Twelve pairs in 24 levels with a shell gap, with repulsive pairing

A grain has 24 twofold levels at ε₁, …, ε₂₄ = 0, 1, 2, 3, 4, 5, 6, 7, 8, 9, 10, 11, 14, 15, 16, 17, 18, 19, 20, 21, 22, 23, 24, 25. With b_i† creating a pair in level i and n_i = b_i†b_i = 0 or 1, H = Σ 2ε_i n_i − Σ G_ij b_i†b_j, where G_ij = −0.5 for all i and j. Bound the lowest energy E of 24 electrons that are all paired (2,704,156 states).

After allowing for any numerical error, bounds are rounded outwards (lower ones down, upper ones up). Gaps come from the printed numbers.

The best single filling of twelve levels gives E ≤ 132 + 6 = 138. Second-order perturbation theory lowers that by 0.5²/6 + 0.5²/8 + 0.5²/8 + 0.5²/10 + … (144 terms) ≈ 1.521, to 136.479, which the bounds below show to be under E. ⟨H⟩ is linear in the positive matrix P_ij = ⟨b_i†b_j⟩ of trace 12, and a single pair's energies are ≥ 0.25, 2.28, 4.30, 6.32, …, so E ≥ 12·0.25 = 3.00. Yang's cap of 12·13/24 = 13/2 on P's eigenvalues gives E ≥ (13/2)·0.25 + (11/2)·2.28 ≥ 14.16.

Projected BCS gives E ≤ 136.984, a gain of 1.016 on the single filling, and gaps are shares of that. Minimizing ⟨H⟩ under more and more conditions that every state obeys (⪰ 0 marks a Gram matrix) gives lower bounds:
(1) P ⪰ 0, ⟨n_i⟩ ≤ 1 and Σ⟨n_i⟩ = 12 (300 moments, 90 ms): E ≥ 131.999, gap 491%. This optimum has |P(1,2)| = 0.23, above √((1 − ⟨n₁⟩)(1 − ⟨n₂⟩)) = √((1 − 1.00)(1 − 1.00)), which (2) forbids.
(2) Holes, ⟨b_i b_j†⟩ ⪰ 0 (300 moments, 0.1 s): E ≥ 136.957, gap 2.7%.
(3) Positive density matrices for all 276 sets of two levels (576 moments, 0.7 s): E ≥ 136.957, no gain to these digits.
(4) ⟨n_i n_j⟩ ⪰ 0 and Σ_j ⟨n_i n_j⟩ = 12⟨n_i⟩ (576 moments, 0.8 s): E ≥ 136.957, no gain to these digits.
(5) The 48 matrices ⟨m b_i†b_j + (1 − m) b_j b_i†⟩ ⪰ 0, with m = n_k or 1 − n_k and i, j ≠ k (576 moments, 2 s): E ≥ 136.957, no gain to these digits.
At (5), dropping (2) gives 136.928, (3) gives 136.957 and (4) gives 136.957.

Some of the moments at some of these optima (uncertified), beside the trial states':
optimum | (1) | (2) | (4) | projected BCS
⟨n₁⟩ | 1.00 | 1.00 | 1.00 | 1.00
⟨n₉⟩ | 1.00 | 1.00 | 1.00 | 1.00
⟨n₁₀⟩ | 1.00 | 1.00 | 1.00 | 1.00
⟨n₁₁⟩ | 1.00 | 0.99 | 0.99 | 1.00
⟨n₁₂⟩ | 1.00 | 0.99 | 0.99 | 0.99
⟨n₁₃⟩ | 0.00 | 0.01 | 0.01 | 0.01
⟨n₁₄⟩ | 0.00 | 0.01 | 0.01 | 0.005
⟨n₁₅⟩ | 0.00 | 0.004 | 0.004 | 0.004
⟨n₁₆⟩ | 0.00 | 0.004 | 0.004 | 0.003
⟨n₂₄⟩ | 0.00 | 0.001 | 0.001 | 0.001
P(12,1) | −0.10 | 0.003 | 0.003 | 0.003
P(12,11) | −0.10 | 0.01 | 0.01 | 0.01
P(12,13) | 0.00 | −0.05 | −0.05 | −0.03
P(12,14) | 0.00 | −0.04 | −0.04 | −0.03
P(12,24) | 0.00 | −0.01 | −0.01 | −0.01
P's top eigenvalue | 1.23 | 1.06 | 1.06 | 1.06

So E is 136.957 to 136.984, with the lower bound from step (2), whose own certificate isn't printed. Other sectors are bounded by separate runs of step (5) and of the trial states. With levels 12 and 13 blocked by single electrons (energy 11 + 14) and eleven pairs in the rest, the total is 139.674 to 139.688. Breaking that pair changes the energy by 2.690 to 2.731, against 3 without interaction. With levels 11 and 13 blocked by single electrons (energy 10 + 14) and eleven pairs in the rest, the total is 140.663 to 140.679. Breaking that pair changes the energy by 3.679 to 3.722, against 4 without interaction.